Weighted clusters for the mixed-field Ising antiferromagnet on the stacked star lattice, J = (1, 1, 1), g = 1.2, h = 1.5

Spins 1/2 with Pauli matrices X, Y, Z sit on the infinite stacked star lattice (identical layers directly above each other). Its 3D cell has six sites (A1 to A6), and A6(0,−1,0) is A6 shifted by (0,−1,0) cells. Each cell's 15 bonds form three symmetry classes:
class 1, J₁ = 1: A1–A2, A1–A3, A2–A3, A4–A5, A4–A6, A5–A6 (in a layer, making triangles)
class 2, J₂ = 1: A1–A6(0,−1,0), A2–A4, A3–A5(−1,0,0) (in a layer, making dimers)
class 3, J₃ = 1: A1–A1(0,0,1), A2–A2(0,0,1), A3–A3(0,0,1), A4–A4(0,0,1), A5–A5(0,0,1), A6–A6(0,0,1) (between layers, making chains)
H = Σ J ZᵢZⱼ − h Σ Xᵢ − g Σ Zᵢ counts each bond once, with g = 1.2 and h = 1.5. Bound the ground-state energy per site, e.

Bounds are rounded outwards (lower ones down, upper ones up). Gaps and percentages come from the printed numbers.

Let z₁, z₂, z₃ be the means of ⟨ZZ⟩ over each class, x that of ⟨X⟩ over the sites and m that of ⟨Z⟩ over the sites. Then e = z₁ + 0.5 z₂ + z₃ − 1.5 x − 1.2 m. A site's X term anticommutes with its half of its bonds plus its Z term, of norm 3.7. Their squares add, so e ≥ −√(1.5² + 3.7²) ≥ −3.9925.

Any state bounds e from above. These repeat a unit along the given cell vectors, perhaps with commuting or disjoint gates on top, so that interval arithmetic can evaluate them on the infinite lattice.
optimized unit | repeated by | e ≤
twelve unentangled spins | (1,0,0) (0,1,0) (0,0,2) | −2.1898
twelve spins with 30 commuting gates exp(−iθSᶻSᶻ), one a bond, in local axes | (1,0,0) (0,1,0) (0,0,2) | −2.2030
one 12-site cluster | (1,0,0) (0,1,0) (0,0,2) | −2.1988
one 12-site cluster joined by three 4-site gates | (1,0,0) (0,1,0) (0,0,2) | −2.2049

For Anderson's cluster bound, spread one cell's total couplings, 6 for z₁, 3 for z₂, 6 for z₃, −9 for x and −7.2 for m, over the matching terms in a cluster, to make an operator W. Averaged over its symmetry copies, ⟨W⟩ = 6e in the ground state, so e ≥ λ/6 for its lowest eigenvalue λ. The weights can be tuned, and other terms added with weights that cancel over equivalent places, since neither changes that average. These are five of 38 clusters tried with tuned weights, each the best trade-off of bound and simplicity in its size range, except IV, picked as a weaker contrast:
I, A1 with its five neighbours: A1, A6(0,−1,0), A2, A3, A1(0,0,1), A1(0,0,−1)
II, A1 with two of its five neighbours and six further sites: A1, A2, A3, A4, A5(−1,0,0), A2(0,0,1), A2(0,0,−1), A3(0,0,1), A3(0,0,−1)
III, a class-2 bond with its eight neighbours: A1, A6(0,−1,0), A1(0,0,1), A1(0,0,−1), A6(0,−1,1), A6(0,−1,−1), A2, A3, A4(0,−1,0), A5(0,−1,0)
IV, a class-1 bond with four of its seven neighbours and five further sites: A1, A2, A1(0,0,1), A1(0,0,−1), A2(0,0,1), A2(0,0,−1), A3(0,0,1), A3(0,0,−1), A5(−1,0,1), A5(−1,0,−1), A5(−1,0,0)
V, a class-1 triangle with its nine neighbours: A1, A2, A3, A4, A5(−1,0,0), A6(0,−1,0), A1(0,0,1), A1(0,0,−1), A2(0,0,1), A2(0,0,−1), A3(0,0,1), A3(0,0,−1)

The table has certified lower bounds on e, with the number of free weights in brackets. The gap is from a row's best bound to the best trial state's energy, relative to that energy's magnitude, 2.2049.
cluster | sites | bonds by class | equal weights | tuned weights | added pair terms | added three-site terms | gap | seconds
I | 6 | 3+1+2 | −3.0036 | −2.2837 (7) | −2.2714 (15) | −2.2635 (19) | 2.7% | 0.2
II | 9 | 5+2+4 | −2.6094 | −2.2644 (8) | −2.2539 (29) | −2.2491 (117) | 2.0% | 7
III | 10 | 6+3+4 | −2.5364 | −2.2577 (6) | −2.2425 (16) | −2.2329 (34) | 1.3% | 3
IV | 11 | 7+2+6 | −2.3631 | −2.2934 (11) | −2.2669 (55) | not run | 2.8% | 3
V | 12 | 9+3+6 | −2.4022 | −2.2494 (5) | −2.2487 (12) | not run | 2.0% | 4
On III, tuned weights close 84% of the gap from −2.5364, added pair terms 4.6% and added three-site terms 2.9%. The 10 sites of III beat the 11 of IV by 0.034.

Number the sites of V from 1 to 12. Each row's terms share its weight evenly.
for | terms | equal weight | mean in a ground state of that W | tuned weight
z₁ | 1–2, 1–3, 2–3 | 2 | −0.316 | 4.6
z₁ | 7–9, 7–11, 8–10, 8–12, 9–11, 10–12 | 4 | −0.270 | 1.4
z₂ | 1–6, 2–4, 3–5 | 3 | −0.678 | 3
z₃ | 1–7, 1–8, 2–9, 2–10, 3–11, 3–12 | 6 | −0.815 | 6
x | 1, 2, 3 | −2.25 | 0.360 | −5.6
x | 4, 5, 6 | −2.25 | 0.626 | −0.9
x | 7, 8, 9, 10, 11, 12 | −4.5 | 0.499 | −2.5
m | 1, 2, 3 | −1.8 | −0.257 | −4
m | 4, 5, 6 | −1.8 | 0.435 | −1
m | 7, 8, 9, 10, 11, 12 | −3.6 | 0.276 | −2.2
Equal weights let m be −0.257 on site 1 but 0.435 on the equivalent site 4. Tuning gives these two terms the weights −1.3 and −0.33, and both means become 0.077 in a mixture of the tuned W's lowest states. With these rounded weights, interval Cholesky factorization proves W ≥ −13.4969, so e ≥ −2.2495. The table's −2.2494 comes from a separate certificate, with the weights tuned to seven decimals.

The best lower bound is the table's entry for III with added three-site terms, whose certificate isn't printed. So −2.2329 ≤ e ≤ −2.2049, which is 0.0151 to 0.0431 below the unentangled state's −2.1898.
uncertified mean | optimum of cluster III | best trial state | difference × coefficient in e
z₁ | −0.2937 | −0.2930 | 0.0007
z₂ | −0.6673 | −0.7279 | −0.0303
z₃ | −0.6788 | −0.7265 | −0.0477
x | 0.5540 | 0.4933 | 0.0911
m | 0.0798 | 0.0680 | 0.0142
The last column adds up to 0.0280, which is cluster III's gap.

Retuning cluster III, without added terms, at other values of g gives these bounds, beside some of its uncertified means:
g | e ≥ | m
0.45 | −2.2159 | 0.03
0.7 | −2.2252 | 0.05
0.95 | −2.2390 | 0.06
1.45 | −2.2820 | 0.11
1.7 | −2.3123 | 0.13
2.2 | −2.3930 | 0.19
Used as a trial state at another g, the original ground state has energy e + (−m)(g − 1.2), which can't be below that row's bound. Since e ≤ −2.2049, g = 2.2 gives m ≤ (−2.3930 + 2.2049)/(−1) ≤ 0.189 and g = 0.45 gives m ≥ (−2.2159 + 2.2049)/0.75 ≥ −0.015.